The order of levels in a cubic potential in three dimensions

(a) A particle in three dimensions has H = −∇² + V with V = r³ + 4r² + r/4 (ħ²/2m = 1). Let E(n, ℓ) be the level with n radial nodes and angular momentum ℓ ≥ 0. Place E(1, 0) among the nodeless levels E(0, ℓ).
(b) As in (a), with V = r³ + 4r² + 2r.

Bounds are rounded outwards (lower ones down, upper ones up). Percentages come from the rounded numbers as printed.

(a) Sector ℓ = 0. Here ∇²ψ = ψ″ + 2ψ′/r, with weight r². The harmonic potential V₀ = 144r²/25 has levels eₙ = (12/5)(4n + 3). Since
  V − V₀ + 21/40 = r³ − 44r²/25 + r/4 + 21/40 = (r − 11/10)²(r + 3/7) + (2/175)(r − 3/4)² ≥ 0
min–max gives E(1, 0) ≥ 84/5 − 21/40 = 651/40.

Take φ = r² e^(−4r) and the orthogonal χ = (r − 7/8)φ. Matrix elements are taken as (g, Hh) = ∫(g′h′ + Vgh). Averaging over the normalized φ², ⟨rⁿ⁺¹⟩/⟨rⁿ⟩ = (n + 7)/8, so ⟨1/r²⟩ = 32/15, ⟨1/r⟩ = 4/3, ⟨r⟩ = 7/8, ⟨r²⟩ = 7/8, ⟨r³⟩ = 63/64, ⟨r⁴⟩ = 315/256 and ⟨r⁵⟩ = 3465/2048. Then
  (φ, Hφ) = ⟨r³ + 4r² + r/4 + 16 − 16/r + 4/r²⟩ = 63/64 + 7/2 + 7/32 + 16 − 64/3 + 128/15 = 2529/320
  (φ, Hχ) = ⟨r⁴ + 25r³/8 − 13r²/4 + 505r/32 − 34 + 20/r − 7/(2r²)⟩ = 315/256 + 1575/512 − 91/32 + 3535/256 − 34 + 80/3 − 112/15 = 1207/2560
  (χ, Hχ) = ⟨r⁵ + 9r⁴/4 − 383r³/64 + 149r²/8 − 13263r/256 + 225/4 − 91/(4r) + 49/(16r²)⟩ = 3465/2048 + 2835/1024 − 24129/4096 + 1043/64 − 92841/2048 + 225/4 − 91/3 + 98/15 = 40631/20480
  ‖χ‖² = ⟨r² − 7r/4 + 49/64⟩ = 7/8 − 49/32 + 49/64 = 7/64
The Ritz values solve (E − 2529/320)(E − 40631/2240) = 1456849/716800, so E(0, 0) ≤ 29167/2240 − √((1433/280)² + 1456849/716800) < 7.71 and E(1, 0) ≤ 29167/2240 + √((1433/280)² + 1456849/716800) < 18.34.

Sector ℓ = 1, where ψ = rf(r) times a harmonic and the weight is r⁴. The state f = e^(−a²r²/2) has ⟨rⁿ⁺²⟩/⟨rⁿ⟩ = (n + 5)/(2a²) and ⟨r⟩ = 8/(3√π·a), and kinetic energy 5a²/2. So ⟨H⟩ = 5a²/2 + 8/(√π·a³) + 10/a² + 2/(3√π·a), which has a minimum near a = 1.56, and a = 3/2 gives E(0, 1) ≤ 45/8 + 64/(27√π) + 40/9 + 4/(9√π) < 11.66.

Sector ℓ = 3, where ψ = r³f(r) times a harmonic and the weight is r⁸. Here H ≥ inf U with U = V + div W − W² and div W = W′ + 8W/r. For W = 5r/2,
  div W = 45/2 and W² = 25r²/4
  U = r³ − 9r²/4 + r/4 + 45/2
  U − 127/6 = r³ − 9r²/4 + r/4 + 4/3 = r(r − 3/2)² + (3/4)(r − 4/3)² ≥ 0
so E(0, 3) ≥ 127/6 > 21.16.

So E(0, 1) < E(1, 0) < E(0, 3), with 16.27 ≤ E(1, 0) ≤ 18.34, a width of 21% of its numerical height above E(0, 0). These bounds don't place E(0, 2). Numerically (uncertified), E(1, 0) ≈ 16.619, E(0, 0) ≈ 6.887, E(0, 1) ≈ 11.621, E(0, 2) ≈ 16.458 and E(0, 3) ≈ 21.383.

(b) Sector ℓ = 0. Here ∇²ψ = ψ″ + 2ψ′/r, with weight r². The harmonic potential V₀ = 17161r²/2500 has levels eₙ = (131/50)(4n + 3). Since
  V − V₀ + 1/12 = r³ − 7161r²/2500 + 2r + 1/12 = r(r − 29/20)² + (89/2500)(r − 1025/712)² + 653/68352 ≥ 0
min–max gives E(1, 0) ≥ 917/50 − 1/12 = 5477/300.

Take φ = r^(3/2) e^(−4r) and the orthogonal χ = (r − 3/4)φ. Averaging over the normalized φ², ⟨rⁿ⁺¹⟩/⟨rⁿ⟩ = (n + 6)/8, so ⟨1/r²⟩ = 16/5, ⟨1/r⟩ = 8/5, ⟨r⟩ = 3/4, ⟨r²⟩ = 21/32, ⟨r³⟩ = 21/32, ⟨r⁴⟩ = 189/256 and ⟨r⁵⟩ = 945/1024. Then
  (φ, Hφ) = ⟨r³ + 4r² + 2r + 16 − 12/r + 9/(4r²)⟩ = 21/32 + 21/8 + 3/2 + 16 − 96/5 + 36/5 = 281/32
  (φ, Hχ) = ⟨r⁴ + 13r³/4 − r² + 29r/2 − 28 + 51/(4r) − 27/(16r²)⟩ = 189/256 + 273/128 − 21/32 + 87/8 − 28 + 102/5 − 27/5 = 23/256
  (χ, Hχ) = ⟨r⁵ + 5r⁴/2 − 55r³/16 + 61r²/4 − 343r/8 + 157/4 − 99/(8r) + 81/(64r²)⟩ = 945/1024 + 945/512 − 1155/512 + 1281/128 − 1029/32 + 157/4 − 99/5 + 81/20 = 1909/1024
  ‖χ‖² = ⟨r² − 3r/2 + 9/16⟩ = 21/32 − 9/8 + 9/16 = 3/32
The Ritz values solve (E − 281/32)(E − 1909/96) = 529/6144, so E(0, 0) ≤ 43/3 − √((533/96)² + 529/6144) < 8.78 and E(1, 0) ≤ 43/3 + √((533/96)² + 529/6144) < 19.90.

Sector ℓ = 1, where ψ = rf(r) times a harmonic and the weight is r⁴. The state f = e^(−a²r²/2) has ⟨rⁿ⁺²⟩/⟨rⁿ⟩ = (n + 5)/(2a²) and ⟨r⟩ = 8/(3√π·a), and kinetic energy 5a²/2. So ⟨H⟩ = 5a²/2 + 8/(√π·a³) + 10/a² + 16/(3√π·a), which has a minimum near a = 1.61, and a = 3/2 gives E(0, 1) ≤ 45/8 + 64/(27√π) + 40/9 + 32/(9√π) < 13.42.

Sector ℓ = 3, where ψ = r³f(r) times a harmonic and the weight is r⁸. Here H ≥ inf U with U = V + div W − W² and div W = W′ + 8W/r. For W = 21r/8,
  div W = 189/8 and W² = 441r²/64
  U = r³ − 185r²/64 + 2r + 189/8
  U − 939/40 = r³ − 185r²/64 + 2r + 3/20 = r(r − 3/2)² + (7/64)(r − 8/7)² + 1/140 ≥ 0
so E(0, 3) ≥ 939/40 > 23.47.

So E(0, 1) < E(1, 0) < E(0, 3), with 18.25 ≤ E(1, 0) ≤ 19.90, a width of 16% of its numerical height above E(0, 0). These bounds don't place E(0, 2). Numerically (uncertified), E(1, 0) ≈ 18.467, E(0, 0) ≈ 8.145, E(0, 1) ≈ 13.288, E(0, 2) ≈ 18.446 and E(0, 3) ≈ 23.641.